One biased qubit and two modes with transverse coupling

With Pauli matrices X, Y, Z and untruncated oscillators a and b, in units of a's quantum,
H = 0.1X + 0.5Z + a†a + 2b†b + X(a + a†) + 0.6X(b + b†).
Bound the ground energy E from below, by sums of squares and by constraints on the ground state's moments.

Bounds are rounded outwards (lower ones down, upper ones up). Gaps and percentages come from the printed numbers, unless stated otherwise.

H is real. A Ritz state with up to 12 quanta gives E ≤ −1.3601637, which is S ≈ 0.850 below the uncoupled level at −0.510. Dropping the squares A†A with A = X + a and 2A†A with A = 0.3X + b leaves −1.18 + 0.1X + 0.5Z, so E ≥ −1.6900, a gap of 0.39 S.

Any other squares A†A may be dropped too, if what remains acts on the qubit alone. Letting A combine a, a†, b, b† and qubit operators of the same symmetry gives −1.4378, closing 76% of that gap. Further terms in A, the best pair first, with the runners-up in brackets:
Za and Za†: −1.3937, 90% closed (in their place, the pair with Zb would reach about −1.4268 and that with Xa −1.4337).
iYa and iYa†: −1.3794, 94% closed (in their place, the pair with Xa would reach about −1.3826 and that with Xb −1.3914).

Pruned and rounded, such a certificate is H = R + Σ Qᵢⱼvᵢ†vⱼ, with Q positive semidefinite and given by its lower triangle:
v = (1, X, iY, Z, a, a†, b, Za, Za†),
Q = [0.014; 0.025, 0.76; −0.025, −0.285, 0.58; −0.013, −0.025, 0.025, 0.014; −0.016, 0.44, −0.058, 0.016, 0.477; 0.016, 0.059, −0.059, −0.016, 0, 0.023; 0, 0.6, 0, 0, 0, 0, 2; 0.016, −0.06, 0.442, −0.016, 0.022, 0, 0, 0.477; −0.016, −0.059, 0.059, 0.016, 0, −0.022, 0, 0, 0.023].
Expanding reproduces H's terms with oscillators, here up to adjoints:
Xa: 0.44 + 0.059 + 0.442 + 0.059 = 1
Xb: 0.6
a†a: 0.477 + 0.023 + 0.477 + 0.023 = 1
b†b: 2
a: −0.016 + 0.016 − 0.016 + 0.016 = 0
iYa: 0.06 − 0.059 + 0.058 − 0.059 = 0
Za: 0.016 − 0.016 + 0.016 − 0.016 = 0
Za†a: 2·0.022 − 2·0.022 = 0
What remains is R = −1.414, so E ≥ −1.414. This short version closes 84% of the first gap.

Allowing every A that is linear in the oscillators is the same as minimizing ⟨H⟩ over moments of degree 2 with all ⟨A†A⟩ ≥ 0, and gives −1.3772. An eigenstate also has ⟨[H, O]⟩ = 0, which that optimum violates. Of the most violated cases, these four gain most, with shares from unrounded bounds:
[H, Xa] = −1 − Xa + iYa has the mean 0.055. Imposed alone, it closes 15% of what is left.
[H, Za] = −iY − 0.2iYa − Za − 2i(Ya² + Ya†a) − 1.2i(Yab + Yb†a) has the mean 0.068. Imposed alone, it closes 4.6% of what is left.
[H, iYa] = −Z + Xa − iYa − 0.2Za − 2(Za² + Za†a) − 1.2(Zab + Zb†a) has the mean 0.088. Imposed alone, it closes 1.6% of what is left.
[H, Xa²] = −2a − 2Xa² + iYa² has the mean −0.033. Imposed alone, it closes under 1% of what is left.
A ground state has ⟨O†[H, O]⟩ ≥ 0 as well, since O cannot lower its energy. The cases that limit the fourth moments are
O = a²: ⟨2Xa†²a + 2a†²a²⟩ ≤ 0.
O = ab: ⟨0.6Xa†b†a + Xa†b†b + 3a†b†ab⟩ ≤ 0.
O = b²: ⟨1.2Xb†²b + 4b†²b²⟩ ≤ 0.

In the table O runs over the products whose commutator fits the degree, and ⟨Oᵢ†[H, Oⱼ]⟩ is a positive matrix.
constraints | moments | lower bound | gap/S | time
degree 2: squares | 32 | −1.3772 | 0.020 | 9 ms
and [H, O] | 32 | −1.3617 | 0.0018 | 10 ms
and O†[H, O] | 32 | −1.3617 | 0.0018 | 20 ms
degree 4: squares alone | 145 | −1.3772 | 0.020 | 70 ms
and O†[H, O] for O = a², ab, b² | 145 | −1.3619 | 0.0020 | 50 ms
and [H, O] | 145 | −1.36051 | 4.1e-4 | 80 ms
and O†[H, O] | 145 | −1.3601652* | 1.8e-6 | 0.2 s
*Proved, but the solver was too inaccurate to tell whether these constraints give more.
Squares of degree 4 alone gain nothing, as their quartic terms cannot cancel. The solver's residuals are bounded with the ground state's ‖aᵏψ‖ ≤ 1 and ‖bᵏψ‖ ≤ 0.3ᵏ, which follow from taking those powers for O. Maximizing ⟨H⟩ under the last row's constraints gives E ≤ −1.3601625 with no trial state.

With ⟨H⟩ held below the Ritz bound, the sixth row encloses these moments of the equal mixture of ground states:
moment | first row's optimum (uncertified) | proved
⟨X⟩ | −0.657 | [−0.85, −0.81]
⟨Z⟩ | −0.357 | [−0.321, −0.313]
⟨Xa⟩ | −0.898 | [−0.896, −0.889]
⟨Xb⟩ | −0.280 | [−0.2781, −0.2771]
⟨a²⟩ | 0.898 | [0.889, 0.896]
⟨a†a⟩ | 0.838 | [0.83, 0.85]
⟨b†b⟩ | 0.080 | [0.0792, 0.0798]